Eleven impenetrable particles of unequal masses

Point particles of masses 1, 2, 4, 3, 4, 4, 3, 2, 6, 2 and 2 keep that order in a hard box of length 1. H = −Σ(1/mᵢ)∂ᵢ², and ψ vanishes at every contact, so this is a billiard in an 11-simplex. Bound its ground energy E, in units of π².

Bounds are rounded outwards (lower ones down, upper ones up). Percentages come from the printed bounds.

Equal masses m are free fermions with E = 506/m, and adding mass lowers E, so 253/3 ≤ E ≤ 506.

Let s₀, …, s₁₁ be the gaps. Their product φ is positive, and its local energy Hφ/φ, whose minimum is a lower bound (Barta), is 2/(s₀s₁) + 1/(s₁s₂) + 1/(2s₂s₃) + 2/(3s₃s₄) + 1/(2s₄s₅) + 1/(2s₅s₆) + 2/(3s₆s₇) + 1/(s₇s₈) + 1/(3s₈s₉) + 1/(s₉s₁₀) + 1/(s₁₀s₁₁). Apply AM–GM with the weights (8, 4, 3, 4, 3, 4, 4, 5, 2, 5, 6)/48. The resulting monomial is least at s = (8, 12, 7, 7, 7, 7, 8, 9, 7, 7, 11, 6)/96, so π²E ≥ 8×48³/(6⁶·7⁴²·8²⁸·9⁹·10¹⁰·11¹¹·12³⁴·16⁴)^(1/48), or E ≥ 125.4.

Dropping the kinetic energy of every (k + 1)-th particle turns it into a wall that may stand anywhere. A block between walls costs e/length², and by Hölder the blocks together cost at least (Σ∛e)³. Unequal blocks are triangles and tetrahedra, certified by finite elements. Their e and all cube roots are rounded down.

k | frozen particles | blocks' masses and e | cost
1 | 1, 3, 5, 7, 9, 11 | (2) 1/2; (3) 1/3; (4) 1/4; (2) 1/2; (2) 1/2 | (0.793 + 0.693 + 0.629 + 0.793 + 0.793)³ ≥ 50.69
1 | 2, 4, 6, 8, 10 | (1) 1; (4) 1/4; (4) 1/4; (3) 1/3; (6) 1/6; (2) 1/2 | (1 + 0.629 + 0.629 + 0.693 + 0.550 + 0.793)³ ≥ 79.17
2 | 1, 4, 7, 10 | (2, 4) 1.821; (4, 4) 5/4; (2, 6) 1.555; (2) 1/2 | (1.221 + 1.077 + 1.158 + 0.793)³ ≥ 76.71
2 | 2, 5, 8, 11 | (1) 1; (4, 3) 1.450; (4, 3) 1.450; (6, 2) 1.555 | (1 + 1.131 + 1.131 + 1.158)³ ≥ 86.35
2 | 3, 6, 9 | (1, 2) 3.643; (3, 4) 1.450; (3, 2) 2.062; (2, 2) 5/2 | (1.538 + 1.131 + 1.272 + 1.357)³ ≥ 148.7
3 | 1, 5, 9 | (2, 4, 3) 5.043; (4, 3, 2) 4.953; (2, 2) 5/2 | (1.714 + 1.704 + 1.357)³ ≥ 108.8
3 | 2, 6, 10 | (1) 1; (4, 3, 4) 3.835; (3, 2, 6) 4.358; (2) 1/2 | (1 + 1.565 + 1.633 + 0.793)³ ≥ 124.3
3 | 3, 7, 11 | (1, 2) 3.643; (3, 4, 4) 3.888; (2, 6, 2) 5.418 | (1.538 + 1.572 + 1.756)³ ≥ 115.2
3 | 4, 8 | (1, 2, 4) 7.518; (4, 4, 3) 3.888; (6, 2, 2) 5.063 | (1.958 + 1.572 + 1.717)³ ≥ 144.4

Each particle moves in k of its k + 1 rows, so E ≥ 50.69 + 79.17 ≥ 129.8, E ≥ (76.71 + 86.35 + 148.7)/2 ≥ 155.8 and E ≥ (108.8 + 124.3 + 115.2 + 144.4)/3 ≥ 164.2. From above, try Πsᵃ, with a power a for each gap.

gap | adjacent Σ1/m | a | Σ(1/m)/(2a − 1) | mean s
s₀ | 1 | 3/2 | 1/2 | 4/45 = 0.089
s₁ | 1 + 1/2 = 3/2 | 7/4 | 3/5 | 4.5/45 = 0.100
s₂ | 1/2 + 1/4 = 3/4 | 3/2 | 3/8 | 4/45 = 0.089
s₃ | 1/4 + 1/3 = 7/12 | 5/4 | 7/18 | 3.5/45 = 0.078
s₄ | 1/3 + 1/4 = 7/12 | 5/4 | 7/18 | 3.5/45 = 0.078
s₅ | 1/4 + 1/4 = 1/2 | 5/4 | 1/3 | 3.5/45 = 0.078
s₆ | 1/4 + 1/3 = 7/12 | 5/4 | 7/18 | 3.5/45 = 0.078
s₇ | 1/3 + 1/2 = 5/6 | 3/2 | 5/12 | 4/45 = 0.089
s₈ | 1/2 + 1/6 = 2/3 | 5/4 | 4/9 | 3.5/45 = 0.078
s₉ | 1/6 + 1/2 = 2/3 | 5/4 | 4/9 | 3.5/45 = 0.078
s₁₀ | 1/2 + 1/2 = 1 | 3/2 | 1/2 | 4/45 = 0.089
s₁₁ | 1/2 | 5/4 | 1/3 | 3.5/45 = 0.078

With Σ(2a + 1) = 45 and the fourth column's sum, Dirichlet's integral gives π²E ≤ 44×43×(1841/360)/4. A polynomial factor improves on it:

degree | terms | E ≤ | excess over 164.2 | time
0 | 1 | 245.1 | 49% | 9 ms
1 | 12 | 243.6 | 48% | 10 ms
2 | 78 | 223.2 | 36% | 20 ms
3 | 364 | 219.1 | 33% | 0.3 s

So 164.2 ≤ E ≤ 219.1, where the lower bound is that of k = 3. The last trial state has the mean gaps (0.091, 0.105, 0.085, 0.077, 0.077, 0.074, 0.077, 0.087, 0.081, 0.081, 0.092, 0.073).